Exactly solvable pieces for the spin-1/2 Heisenberg model on the pendant-spin triangular lattice, J = (1, 1)

Spins 1/2 sit on the infinite triangular lattice with one extra site hanging from every site. Its 2D cell has two sites (A, B), and A(1,0) is A shifted by (1,0) cells. Each cell's four bonds form two symmetry classes:
class 1, J₁ = 1: A–A(1,0), A–A(0,1), A–A(1,−1) (making a connected net)
class 2, J₂ = 1: A–B (to the pendant sites, making dimers)
H = Σ J Sᵢ·Sⱼ counts each bond once, with ħ = 1. Bound the ground-state energy per site, e.

Decimal bounds are rounded outwards (lower ones down, upper ones up). Gaps and percentages come from the printed numbers.

Let cₖ be the mean of ⟨S·S⟩ over class k. The classes have 3/2 and 1/2 bonds per site, so e = (3/2)c₁ + (1/2)c₂. An operator inequality on a small piece, averaged over its symmetry copies, constrains c₁ and c₂ in any state. Minimizing e under such constraints gives a lower bound. A piece's sites are numbered as listed, and a sum of spins shares its letter with its quantum number.

Single bonds allow −3/4 ≤ c₁, c₂ ≤ 1/4, so e ≥ −3/2, with the optimum c = (−3/4, −3/4).

Stars.
(a) On the four-arm star {A, B, A(1,0), A(−1,0), A(0,1)}, K = S₂+S₃+S₄+S₅ and T = S₁+K give S₁·K = (1/2)T(T+1) − (1/2)K(K+1) − 3/8, with minimum −3/2 at (K, T) = (2, 3/2) (next −1 at (1, 1/2), then 0 at (0, 1/2)). Its bonds 1–3, 1–4, 1–5 (class 1) and 1–2 (class 2) give 3c₁ + c₂ ≥ −3/2, which the last optimum's −3 violates.
By (a), e = (1/2)(3c₁ + c₂) ≥ −3/4, now at c = (−1/4, −3/4).

Simplices.
(b) On the triangle {A, A(1,0), A(0,1)}, T = S₁+S₂+S₃ gives S₁·S₂ + S₁·S₃ + S₂·S₃ = (1/2)T(T+1) − 9/8, with minimum −3/4 at T = 1/2 (next 3/4 at 3/2). Its three bonds of class 1 give 3c₁ ≥ −3/4, which the last optimum's −3/4 just meets.
They gain nothing, as c = (−1/4, −3/4) still satisfies the one inequality kept for these pieces.

Complete multipartite pieces.
(c) On the square {A, A(1,0), A(0,1), A(1,−1)} (opposite corners first), K = S₁+S₂, L = S₃+S₄ and T = K+L give K·L = (1/2)T(T+1) − (1/2)L(L+1) − (1/2)K(K+1), with minimum −2 at (K, L, T) = (1, 1, 0) (next −1 at (1, 1, 1)). Its four bonds of class 1 give 4c₁ ≥ −2, which the last optimum's −1 satisfies.
They gain nothing, as c = (−1/4, −3/4) still satisfies the one inequality kept for these pieces.

Pieces with weighted inner bonds.
(d) On the tailed triangle {A, B, A(1,0), A(0,1)}, K = S₃+S₄, L = S₂+K and T = S₁+L give 2S₁·L + S₃·S₄ = T(T+1) − L(L+1) + (1/2)K(K+1) − 3/2, with minimum −9/4 at (K, L, T) = (0, 1/2, 0) and (1, 3/2, 1) (next −5/4 at (1, 1/2, 0)). Its bonds 1–3, 1–4, 3–4 (class 1) and 1–2 (class 2), counted with their weights, give 5c₁ + 2c₂ ≥ −9/4, which the last optimum's −11/4 violates.
(e) On the 8-site piece {A, B, A(1,0), A(0,1), A(−1,0), A(−1,1), A(0,−1), A(1,−1)}, K = S₃+S₄, L = S₅+S₆, M = S₇+S₈, N = S₂+K+L+M and T = S₁+N give 2S₁·N + S₇·S₈ + S₅·S₆ + S₃·S₄ = T(T+1) − N(N+1) + (1/2)M(M+1) + (1/2)L(L+1) + (1/2)K(K+1) − 3, with minimum −15/4 at (K, L, M, N, T) = (0, 0, 0, 1/2, 0), (0, 0, 1, 3/2, 1), (0, 1, 1, 5/2, 2) and (1, 1, 1, 7/2, 3) (next −11/4), up to swapping like groups of sites. Its bonds 1–3, 1–4, 1–5, 1–6, 1–7, 1–8, 3–4, 5–6, 7–8 (class 1) and 1–2 (class 2), counted with their weights, give 15c₁ + 2c₂ ≥ −15/4, which the last optimum's −21/4 violates.
By (d) and (e), e = (9/40)(5c₁ + 2c₂) + (1/40)(15c₁ + 2c₂) ≥ −81/160 − 3/32 = −3/5, now at c = (−3/20, −3/4).

Trial states give upper bounds.
Point the spins in a plane, with A at 0°, B at 180°, and turn them by 120° and 240° per cell along the two axes. Then c₁ = (1/4)cos 120° and c₂ = (1/4)cos 180°, so e ≤ −5/16 = −0.3125.
Put B down and A up, reversing with each step along the second axis. Then 2 of 3 and 1 of 1 bonds are antiparallel, so c = (−1/12, −1/4) and e ≤ −1/4 = −0.25.
On each antiparallel bond, with i up and j down, now apply exp(−2iθ SˣᵢSʸⱼ), and write s = sin θ, u = cos θ. These gates commute, and a partner of spin S shortens a site's mean spin by u^(2S). Summing 2S over a site's partners gives m = 5 (A) and 1 (B). With g = uᵐ⁻¹, a gated bond's ⟨S·S⟩ is multiplied by gᵢgⱼ + s(gᵢ + gⱼ), and any other's by u^(2S) for each partner that its ends don't share:
  c₁ = (1/12)u⁶ − (1/6)u⁸ − (1/3)su⁴
  c₂ = −(1/4)u⁴ − (1/4)s − (1/4)su⁴
At s = 0.31, c ≈ (−0.1341, −0.3451) and e ≤ −0.3737.
Or isolate the bond {A, B}, repeated in every cell. Rotation-averaged ground states make all other bonds vanish. So e ≤ (−3/4)/2 = −3/8 = −0.375.

Each row keeps the pieces above it, except in the last column. Gaps run from the exact fractions above to the −3/8 of the product of pieces, relative to its magnitude.
pieces added | inequalities kept for these pieces (the strongest for each left side) | e ≥ | gap | e ≥ from these and single bonds
single bonds | 4 | −1.5000 | 300% | −1.5000
stars | 5 | −0.7500 | 100% | −0.7500
simplices | 1 | −0.7500 | 100% | −0.7500
complete multipartite pieces | 1 | −0.7500 | 100% | −1.1250
pieces with weighted inner bonds | 10 | −0.6000 | 60% | −0.6000
The last column also rests on:
  for simplices, e = (1/2)c₂ + (1/2)(3c₁) ≥ −3/8 − 3/8 = −3/4
  for complete multipartite pieces, e = (1/2)c₂ + (3/8)(4c₁) ≥ −3/8 − 3/4 = −9/8
Of the inequalities kept in all rows together, twelve aren't printed above, as no bound in the table needs them.

So −0.6000 ≤ e ≤ −0.3750. The product of pieces, with c = (0, −3/4), leaves slack 3/4 in (d) and 9/4 in (e). Multiplied by 9/40 and 1/40, that is 75% and 25% of the gap of 9/40. With e ≤ −3/8, the inequalities above force −0.250 ≤ c₁ ≤ 0.000; c₂ ≤ 0.000.